Entropy of multiple bonds with restricted valence on the square lattice

Each edge of the infinite square lattice has a bond order from 0 to 2, and the four orders at a vertex must sum to 1 or 2. All such assignments have weight 1. Bound κ = lim Z^(1/N), where Z sums these weights on a rectangle of N vertices, with the outgoing edges free. The entropy per vertex is ln κ.

Bounds are rounded outwards (lower ones down, upper ones up), and the gaps between them come from the printed numbers.

Let λₙ and μₙ be the growth factors of Z per row on an open strip and on a cylinder, with rows of n vertices. Building Z column by column instead uses a matrix S that is symmetric, because the weights are mirror symmetric. Rayleigh's principle for S, with half of a strip as trial vector, gives κ^(n−m) ≥ λₙ/λₘ for even m < n, and tr Sⁿ gives κⁿ ≤ μₙ for even n (Calkin–Wilf).

Each growth factor is the top eigenvalue of a transfer matrix T, in which a row stands for the n edges that lead to the next. Rows equivalent under spatial symmetry form one class. Entry (i, j) sums the weights of all rows of class j that can follow one of class i. Rows that are forbidden, or that nothing can follow, are left out.

With no vertices a row is one free edge, so λ₀ = 3.
Strip of 1, on 0, 1, 2: T = [5 3 1; 3 1 0; 1 0 0] has the characteristic factor x³ − 6x² − 5x + 1, so λ₁ ≈ 6.7217.
Strip of 2, on 00, 01, 02, 11, 12, 22: T = [9 12 4 5 4 1; 6 7 2 2 1 0; 2 2 1 0 0 0; 5 4 0 1 0 0; 2 1 0 0 0 0; 1 0 0 0 0 0] maps (232, 137, 40, 93, 31, 12) to (4493, 2648, 778, 1801, 601, 232), so 2648/137 ≤ λ₂ ≤ 778/40. Numerically, λ₂ ≈ 19.356.
Cylinder of 2, joined both ways round, on 00, 01, 02, 11, 12, 22: T = [5 4 0 3 2 1; 2 3 1 1 1 0; 0 1 1 0 0 0; 3 2 0 1 0 0; 1 1 0 0 0 0; 1 0 0 0 0 0] maps (149, 70, 9, 75, 25, 17) to (1317, 617, 79, 662, 219, 149), so 219/25 ≤ μ₂ ≤ 1317/149. Numerically, μ₂ ≈ 8.8278.
Strip of 3, on 000, 001, 002, 010, 011, 012, 020, 021, 022, 101, 102, 111, 112, 121, 122, 202, 212, 222: T = [16 20 6 12 20 8 4 8 4 5 2 8 6 4 4 0 1 1; 10 8 1 10 12 3 4 6 2 1 0 3 1 2 1 0 0 0; 3 1 0 4 3 1 2 2 1 0 0 0 0 0 0 0 0 0; 12 20 8 4 8 4 0 0 0 8 6 4 4 0 0 1 1 0; 10 12 3 4 6 2 0 0 0 3 1 2 1 0 0 0 0 0; 4 3 1 2 2 1 0 0 0 0 0 0 0 0 0 0 0 0; 4 8 4 0 0 0 0 0 0 4 4 0 0 0 0 1 0 0; 4 6 2 0 0 0 0 0 0 2 1 0 0 0 0 0 0 0; 2 2 1 0 0 0 0 0 0 0 0 0 0 0 0 0 0 0; 5 2 0 8 6 0 4 4 0 0 0 1 0 1 0 0 0 0; 1 0 0 3 1 0 2 1 0 0 0 0 0 0 0 0 0 0; 8 6 0 4 4 0 0 0 0 1 0 1 0 0 0 0 0 0; 3 1 0 2 1 0 0 0 0 0 0 0 0 0 0 0 0 0; 4 4 0 0 0 0 0 0 0 1 0 0 0 0 0 0 0 0; 2 1 0 0 0 0 0 0 0 0 0 0 0 0 0 0 0 0; 0 0 0 1 0 0 1 0 0 0 0 0 0 0 0 0 0 0; 1 0 0 1 0 0 0 0 0 0 0 0 0 0 0 0 0 0; 1 0 0 0 0 0 0 0 0 0 0 0 0 0 0 0 0 0], so λ₃ ≈ 54.166.
Cylinder of 3, on 000, 001, 002, 011, 012, 022, 111, 112, 122, 222: T = [4 12 6 9 6 0 4 6 3 1; 4 8 2 6 4 1 2 2 1 0; 2 2 0 2 2 1 0 0 0 0; 3 6 2 4 2 0 1 1 0 0; 1 2 1 1 1 0 0 0 0 0; 0 1 1 0 0 0 0 0 0 0; 4 6 0 3 0 0 1 0 0 0; 2 2 0 1 0 0 0 0 0 0; 1 1 0 0 0 0 0 0 0 0; 1 0 0 0 0 0 0 0 0 0] maps (220, 149, 47, 104, 32, 9, 101, 39, 17, 10) to (4777, 3224, 1019, 2268, 701, 196, 2187, 842, 369, 220), so 842/39 ≤ μ₃ ≤ 220/10. Numerically, μ₃ ≈ 21.701.

Each eigenvalue lies between a Rayleigh quotient and the largest ratio (Tv)ᵢ/vᵢ of a positive vector (Collatz–Wielandt), and what follows uses those enclosures unrounded, or the exact values. The table skips some odd n, takes the best m, and gives the least gap so far in ln κ over the entropy, Δ ≈ 1.04 per vertex.
n | m | κ ≥ | κ ≤ | gap/Δ | time
1 | 0 | 2.2405 | – | – | <0.01 s
2 | 0 | 2.5400 | 2.9712 | 15% | <0.01 s
3 | 2 | 2.7984 | – | 5.8% | <0.01 s
4 | 2 | 2.8094 | 2.8272 | 0.61% | <0.01 s
5 | 4 | 2.8172 | – | 0.34% | <0.01 s
6 | 4 | 2.8176 | 2.8190 | 0.048% | 0.01 s
8 | 6 | 2.81793 | 2.81810 | 0.0058% | 0.08 s
10 | 8 | 2.817947 | 2.817971 | 0.00082% | 0.8 s
12 | 10 | 2.8179479 | 2.8179519 | 0.00014% | 11 s

Parity matters here: λ₂/λ₁ = 2.880 exceeds κ and μ₃^(1/3) = 2.789 is below κ. The trial vector may also weight the states 0, 1, 2 along each side of the strip: (4, 3, 1) lifts √(λ₂/λ₀) from 2.5400 to 2.8057, and (1, 1, 0) lifts √(λ₄/λ₂) from 2.80945 to 2.81761.

Altogether 1.0360089 ≤ ln κ ≤ 1.0360104. With activities exp(∓0.005/2) for state 2, μ₁₂ gives κ ≤ 2.8174697 and κ ≤ 2.8184354. By convexity, with κ ≥ 2.8179479, its share ρ of the edges obeys 0.03394 ≤ ρ ≤ 0.03460.